Two-electron density-matrix bounds for quartet ZnAs at 5.1 Å, (7e, 8o)

The bond is stretched from 2.56 to 5.1 Å. H is the Coulomb Hamiltonian of 7 electrons in the 8 natural orbitals of a ⁴A₂ CASSCF/cc-pVDZ solution, with 28 inner orbitals (14 a₁, 2 a₂, 6 b₁, 6 b₂) kept full. This finite model is defined by its integrals in double precision, and its lower bounds say nothing about the continuum.

Orbitals (C2v labels; outer means beyond the valence shells):
1 (a₁): As 4sσ
2 (a₁): Zn 4sσ
3 (b₁), 4 (b₂): As 4pπ
5 (a₁): As 4pσ
6 (a₁): Zn 4pσ
7 (b₁), 8 (b₂): outer As dπ

The determinant Φ with occupations |22111000⟩ and unpaired spins up lies at −4012.0123 hartree. E is H's lowest quartet eigenvalue, in millihartree (mEh) from there, and −E will be called the correlation energy. How closely does each positivity condition bound E, and what does it forbid?

Energy bounds are rounded outwards (lower ones down, upper ones up). The gaps and percentages that follow come from the printed numbers, and are rounded down where marked ≥.

⟨H⟩ is linear in the one- and two-electron density matrices (the moments), so its minimum under conditions that every state obeys is a lower bound, here certified in interval arithmetic. The minimizing moments are called the optimum. With annihilators a, occupations n = a†a and their total N, ⟨B†B⟩ ≥ 0 for any linear combination B of monomials aa (D), a†a† (Q) or a†a (G). For aaa (T1) or a†aa (T2), the three-electron terms cancel in ⟨B†B + BB†⟩ ≥ 0. With S_z = S = 3/2, the sum rules are ⟨X(N↑ − 5)⟩ = ⟨X(N↓ − 2)⟩ = ⟨XS₊⟩ = 0 for X = 1 or a†a. They fix 10 ↑↑, 10 ↑↓ and 1 ↓↓ electron pairs, and 3, 18 and 15 hole pairs. The 876 distinct moments fill blocks of these sizes.
operators | A₁ | A₂ | B₁ | B₂
D, Q, ΔS_z = 0 | 24 | 8 | 16 | 16
D, Q, ΔS_z = ±1 | 8 | 4 | 8 | 8
G, ΔS_z = 0 | 48 | 16 | 32 | 32
G, ΔS_z = ±1 | 24 | 8 | 16 | 16
T1, ΔS_z = ±1/2 | 64 | 48 | 56 | 56
T1, ΔS_z = ±3/2 | 12 | 16 | 14 | 14
T2, ΔS_z = ±1/2 | 224 | 144 | 184 | 184
T2, ΔS_z = ±3/2 | 64 | 48 | 56 | 56

H couples Φ by V = 78 mEh to a function with occupations |20111200⟩ that lies Δ = 439 above it, so those two alone reach about Δ/2 − √(V² + Δ²/4) = −13. Full CI (352 ⁴A₂ functions) gives a state Ψ with the leading weights |22111000⟩ 0.953, |20111200⟩ 0.028, |12210010⟩ 0.0043, |12120001⟩ 0.0043, |12012010⟩ 0.0041, |12102001⟩ 0.0041 and occupations 1.980, 1.942, 1.000, 1.000, 1.000, 0.058, 0.010, 0.010. Ψ proves E ≤ −33.6030 and is numerically exact, so a lower bound's gap to that is its own slack. Among cheaper upper bounds, CISD (83 functions) gives −32.77, CISDT (220 functions) gives −32.81 and CISDTQ (330 functions) gives −33.6019, with excitations counted by orbital occupations.

In the ladder, Pauli caps each spin orbital at one electron. An eigenvalue is the least value of a condition's mean square over B with coefficients of norm 1, and the last column has those below −10⁻⁵ of the next two conditions, at each optimum.
conditions | E ≥ | gap | gap over −E | seconds | eigenvalues
D | −2262 | 2228.397 | 6632% | 0.6 | Q −2.5, G −10
D+Pauli | −1156 | 1122.397 | 3340% | 0.6 | Q −1.0, G −3.7
DQ | −162.8 | 129.197 | 384% | 0.5 | G −0.53, T1 −0.32
DG | −35.83 | 2.227 | 6.6% | 1 | Q −0.0041, T1 −0.0074
DQG | −35.099 | 1.496 | 4.5% | 1.2 | T1 −0.0075, T2 −0.013
DQG+T1 | −33.867 | 0.264 | 0.79% | 2.4 | T2 −0.00085
DQG+T2 | −33.6040 | 0.0010 | 0.0030% | 14 | –
DQG+T1+T2 | −33.6040 | 0.0010 | 0.0030% | 17 | –

D alone lets orbital 2 [Zn 4sσ] hold 3.48 electrons, and Pauli closes 50% of the D gap.

The D+Pauli optimum violates Q, for example on orbitals 2 [Zn 4sσ] and 6 [Zn 4pσ]. For B = a†₂↑a†₆↑, B†B = (1−n₂↑)(1−n₆↑) = 1 − n₂↑ − n₆↑ + n₂↑n₆↑ has the rounded mean 0.000 in Ψ, but −0.996 in that optimum. In all, Q closes 88% of the D+Pauli gap. Imposing this inequality alone gives E ≥ −904, or 25% of the gain from Q. All of Q on these 2 orbitals gives E ≥ −734, or 42% of that gain.

The DQ optimum violates G, for example on orbitals 2 [Zn 4sσ] and 5 [As 4pσ]. For B = a†₅↑a₂↓, B†B = n₂↓(1−n₅↑) = n₂↓ − n₂↓n₅↑ has the mean 0.009 in Ψ, but −0.279 in that optimum. In all, G closes 99% of the DQ gap. Imposing this inequality alone gains next to nothing. All of G on these 2 orbitals gives E ≥ −162.5, or 0.2% of the gain from G.

The DG optimum violates Q, for example on orbitals 2 [Zn 4sσ] and 6 [Zn 4pσ]. Take B₁ = a†₆↑a†₆↓ and B₂ = a†₂↑a†₂↓.
rounded mean of | Ψ | DG
B₁†B₁ = (1−n₆↑)(1−n₆↓) = 1 − n₆↑ − n₆↓ + n₆↑n₆↓ | 0.9711 | 0.9642
B₂†B₂ = (1−n₂↑)(1−n₂↓) = 1 − n₂↑ − n₂↓ + n₂↑n₂↓ | 0.0288 | 0.0249
B₁†B₂ = a₆↓a₆↑a†₂↑a†₂↓ = a†₂↑a†₂↓a₆↓a₆↑ | −0.1669 | −0.1647
In the last column the cross term's size exceeds the Cauchy–Schwarz limit √(0.9642×0.0249) = 0.1549. For B = B₁ + 5B₂, ⟨B†B⟩ = 0.9642 + 25×0.0249 − 10×0.1647 = −0.0603, against 0.0221 in Ψ. In all, Q closes 33% of the DG gap. Imposing this 2×2 block alone gives E ≥ −35.61, or 30% of the gain from Q. All of Q on these 2 orbitals gives E ≥ −35.592, or 33% of that gain.

The DQG optimum violates T1, for example on orbitals 1 [As 4sσ], 3, 4 [As 4pπ], 5 [As 4pσ] and 7, 8 [outer As dπ]. Take B₁ = a₇↑a₅↓a₃↓, B₂ = a₈↑a₅↓a₄↓ and B₃ = a₅↓a₅↑a₁↓ (braces are anticommutators).
rounded mean of | Ψ | DQG
{B₁†, B₁} = n₃↓n₅↓n₇↑ + (1−n₃↓)(1−n₅↓)(1−n₇↑) = 1 − n₃↓ − n₅↓ − n₇↑ + n₃↓n₅↓ + n₃↓n₇↑ + n₅↓n₇↑ | 0.986 | 0.988
{B₂†, B₂} = n₄↓n₅↓n₈↑ + (1−n₄↓)(1−n₅↓)(1−n₈↑) | 0.986 | 0.988
{B₃†, B₃} = n₁↓n₅↑n₅↓ + (1−n₁↓)(1−n₅↑)(1−n₅↓) | 0.009 | 0.004
{B₁†, B₂} = [n₅↓ + (1−n₅↓)]a†₃↓a†₇↑a₈↑a₄↓ = a†₃↓a†₇↑a₈↑a₄↓ | −0.004 | −0.005
{B₁†, B₃} = −[n₅↓ + (1−n₅↓)]a†₃↓a†₇↑a₅↑a₁↓ = −a†₃↓a†₇↑a₅↑a₁↓ | −0.066 | −0.071
{B₂†, B₃} = −[n₅↓ + (1−n₅↓)]a†₄↓a†₈↑a₅↑a₁↓ = −a†₄↓a†₈↑a₅↑a₁↓ | 0.066 | 0.071
For B = B₁ − B₂ + 10B₃, the last column gives ⟨B†B + BB†⟩ = 0.988 + 0.988 + 100×0.004 + 2×0.005 − 20×0.071 − 20×0.071 = −0.454, against 0.240 in Ψ. In all, T1 closes 82% of the DQG gap. Imposing this 3×3 block alone gives E ≥ −34.845, or 21% of the gain from T1. All of T1 on these 6 orbitals gives E ≥ −33.983, or 91% of that gain.

The DQG optimum violates T2, for example on orbitals 1 [As 4sσ], 3 [As 4pπ], 5 [As 4pσ] and 7 [outer As dπ]. Take B₁ = a†₃↓a₃↑a₁↓ and B₂ = a†₅↑a₇↑a₃↑.
rounded mean of | Ψ | DQG
{B₁†, B₁} = n₁↓n₃↑(1−n₃↓) + (1−n₁↓)(1−n₃↑)n₃↓ = n₃↓ + n₁↓n₃↑ − n₁↓n₃↓ − n₃↑n₃↓ | 0.9811 | 0.9859
{B₂†, B₂} = n₃↑(1−n₅↑)n₇↑ + (1−n₃↑)n₅↑(1−n₇↑) | 0.0044 | 0.0019
{B₁†, B₂} = −[n₃↑ + (1−n₃↑)]a†₁↓a†₅↑a₇↑a₃↓ = −a†₁↓a†₅↑a₇↑a₃↓ | −0.0659 | −0.0707
For B = B₁ + 10B₂, the last column gives ⟨B†B + BB†⟩ = 0.9859 + 100×0.0019 − 20×0.0707 = −0.2381, against 0.1031 in Ψ. In all, T2 closes 99.9% of the DQG gap. Imposing this 2×2 block alone gives E ≥ −35.011, or 5.9% of the gain from T2. All of T2 on these 4 orbitals gives E ≥ −34.464, or 42% of that gain.

The DQG+T1 optimum violates T2, for example on orbitals 2 [Zn 4sσ], 3 [As 4pπ], 5 [As 4pσ] and 6 [Zn 4pσ]. Take B₁ = a†₂↓a₆↑a₃↓ and B₂ = a†₅↓a₅↑a₃↓.
rounded mean of | Ψ | DQG+T1
{B₁†, B₁} = (1−n₂↓)n₃↓n₆↑ + n₂↓(1−n₃↓)(1−n₆↑) = n₂↓ − n₂↓n₃↓ − n₂↓n₆↑ + n₃↓n₆↑ | 0.96690 | 0.96705
{B₂†, B₂} = n₃↓n₅↑(1−n₅↓) + (1−n₃↓)(1−n₅↑)n₅↓ | 0.00001 | 0.00011
{B₁†, B₂} = −[n₃↓ + (1−n₃↓)]a†₅↓a†₆↑a₅↑a₂↓ = −a†₅↓a†₆↑a₅↑a₂↓ | −0.00170 | −0.01551
In the last column the cross term's size exceeds the Cauchy–Schwarz limit √(0.96705×0.00011) = 0.01031. For B = B₁ + 43B₂, ⟨B†B + BB†⟩ = 0.96705 + 1849×0.00011 − 86×0.01551 = −0.16342, against 0.83919 in Ψ. In all, T2 closes 99.6% of the DQG+T1 gap. Imposing this 2×2 block alone gains next to nothing. All of T2 on these 4 orbitals gives E ≥ −33.865, or 0.8% of the gain from T2.

The optima's moments, here and above, are uncertified. In this selection, n with no arrow counts both spins, and S is an orbital's spin.
rounded mean of | Ψ | DQG+T1+T2 | DQG+T1 | DQG | DQ
n₁ | 1.980 | 1.980 | 1.980 | 1.983 | 1.909
n₂ | 1.942 | 1.942 | 1.941 | 1.929 | 1.001
n₃, n₄ | 1.000 | 1.000 | 1.000 | 0.999 | 0.999
n₅ | 1.000 | 1.000 | 1.000 | 1.001 | 1.002
n₆ | 0.058 | 0.058 | 0.059 | 0.068 | 0.998
n₇, n₈ | 0.010 | 0.010 | 0.010 | 0.010 | 0.046
a†₆↑a†₆↓a₂↓a₂↑ | −0.167 | −0.167 | −0.167 | −0.165 | 0.000
a†₇↑a†₇↓a₁↓a₁↑ | −0.023 | −0.023 | −0.024 | −0.027 | −0.067
a†₅↑a†₅↓a₃↓a₃↑ | −0.004 | −0.004 | −0.004 | −0.002 | 0.000
S₃·S₄ | 0.246 | 0.246 | 0.245 | 0.242 | 0.232
S₃·S₅ | 0.246 | 0.246 | 0.245 | 0.245 | 0.185

So −33.6040 ≤ E ≤ −33.6030. CISD provably holds at least 32.77/35.099 ≥ 93.3% of the correlation energy by DQG, and 32.77/33.6040 ≥ 97.5% by DQG+T1+T2.